Closed-walk bounds for the Γ-matrix Kitaev model on a 4/13-depleted square lattice, K = (1, 1, 1, 1)

Spins 3/2, each with five anticommuting Hermitian matrices Γ that square to 1, sit on an infinite square lattice with 4/13 of its sites removed. Its 2D cell has nine sites (A, B1 to B4, C1 to C4), and B3(0,1) is B3 shifted by (0,1) cells. Each cell's 14 bonds form four symmetry classes:
class 1, K₁ = 1: B1–B3(0,1), B2–B4(1,0) (making dimers)
class 2, K₂ = 1: B1–C2, B2–C3, B3–C4, B4–C1 (making dimers)
class 3, K₃ = 1: A–C1, A–C2, A–C3, A–C4 (making four-arm stars)
class 4, K₄ = 1: B1–C1, B2–C2, B3–C3, B4–C4 (making dimers)
A site uses a different Γ for each of its bonds in H = Σ K ΓᵢΓⱼ. Bound the ground-state energy per site, e, without assuming a flux sector.

Bounds are rounded outwards (lower ones down, upper ones up), and any percentage after “over” down. Gaps come from the printed bounds.

Kitaev's mapping turns H into free Majorana fermions with conserved bond signs uᵢⱼ = −uⱼᵢ = ±1. For the best signs, e = −⟨|ε|⟩/2, averaged over the eigenvalues ε of Mᵢⱼ = iKuᵢⱼ. Row sums show |ε| ≤ 4. The moments μₙ = ⟨εⁿ⟩ count closed walks, and odd loops cancel against their reverses. Let w₁, w₂ be the mean product of iu around these loops, from −1 (π flux) to 1:
w₁: A–C1–B4–C4, four squares a cell
w₂: A–C2–B1–C1–B4–C4, four hexagons a cell
With ΣK² = 4 at A, 3 at B1 and 3 at C1,
  μ₂ = 28/9
  μ₄ = 148/9 + (32/9)w₁
  μ₆ = 916/9 + 48w₁ + (16/3)w₂
  μ₈ = 6164/9 + (4480/9)w₁ + (896/9)w₂ + 16v
where −1 ≤ v ≤ 1 averages the seven further loops a cell that 8 steps can trace.

Cauchy–Schwarz gives e ≥ −√μ₂/2 ≥ −0.8820. An even polynomial that touches t = |ε| from above at 3/2 and 2 uses more:
  2196 + 2245t² − 248t⁴ + 16t⁶ − 4116t = (2t − 3)²(t − 2)²(61 + 28t + 4t²) ≥ 0.
Averaging gives 4116⟨|ε|⟩ ≤ 20192/3 − (1024/9)w₁ + (256/3)w₂, which is at most 62368/9, at w₁ = −1 and w₂ = 1. So e ≥ −7796/9261 > −0.8419.

For a trial sector, take u = 1 along each bond as listed, but −1 on A–C1, A–C3, B1(0,1)–B3(0,2), A(0,1)–C2(0,1) and A(0,1)–C4(0,1), repeated by (1,1) and (1,−1). Then w₁ = −1 and w₂ = 1, and this sector has μ₄ = 116/9 and μ₆ = 532/9. Hölder's inequality gives e ≤ −√(μ₂³/μ₄)/2 ≤ −0.7642, and polynomials under |ε| of degree 8, 12, 16 and 60 give −0.8033, −0.8158, −0.8185 and −0.8246. An uncertified band sum is −0.8248.

Any even polynomial above |ε| on [0, 4] bounds e from below once every loop is given its worst flux. A linear program picks one of each degree, and Sturm's theorem checks it. The last two columns describe the uncertified optimum, and like the gap they use the loop relations.
degree | loop types | e ≥ | with loop relations | relative gap to −0.8246 | touches at t | w₁, w₂
2 | 0 | −0.8820 | −0.8820 | 7.0% | 1.8 | –
4 | 1 | −0.8678 | −0.8678 | 5.2% | 1.7, 4.0 | −1
6 | 2 | −0.8381 | −0.8381 | 1.6% | 1.1, 2.2 | −1, 1
8 | 5 | −0.8381 | −0.8363 | 1.4% | 1.0, 2.2, 4.0 | −1, 1
10 | 6 | −0.8342 | −0.8305 | 0.72% | 0.8, 1.9, 2.4 | −0.99, 1
12 | 11 | −0.8341 | −0.8300 | 0.65% | 0.7, 1.8, 2.4, 4.0 | −1, 1
14 | 32 | −0.8341 | −0.8282 | 0.44% | 0.6, 1.6, 2.2, 2.6 | −0.99, 1
16 | 87 | −0.8341 | −0.8277 | 0.38% | 0.6, 1.5, 2.1, 2.6, 4.0 | −0.99, 1
18 | 220 | −0.8341 | −0.8263 | 0.21% | 0.4, 1.2, 2.0, 2.4, 2.8 | −1.00, 1
The 15198 loop relations at degree 18 are among the linear inequalities that follow when two loops' signs fix that of a third.

The best lower bound is the table's entry for degree 18 with loop relations, from a separate polynomial that isn't printed. So −0.8263 ≤ e ≤ −0.8246. At degree 18 with the loop relations, w₁ ≥ −0.93 would force e ≥ −0.8242, so over 96% of those squares have π flux; and w₂ ≤ 0.91 would force e ≥ −0.8243, so over 95% of those hexagons have zero flux.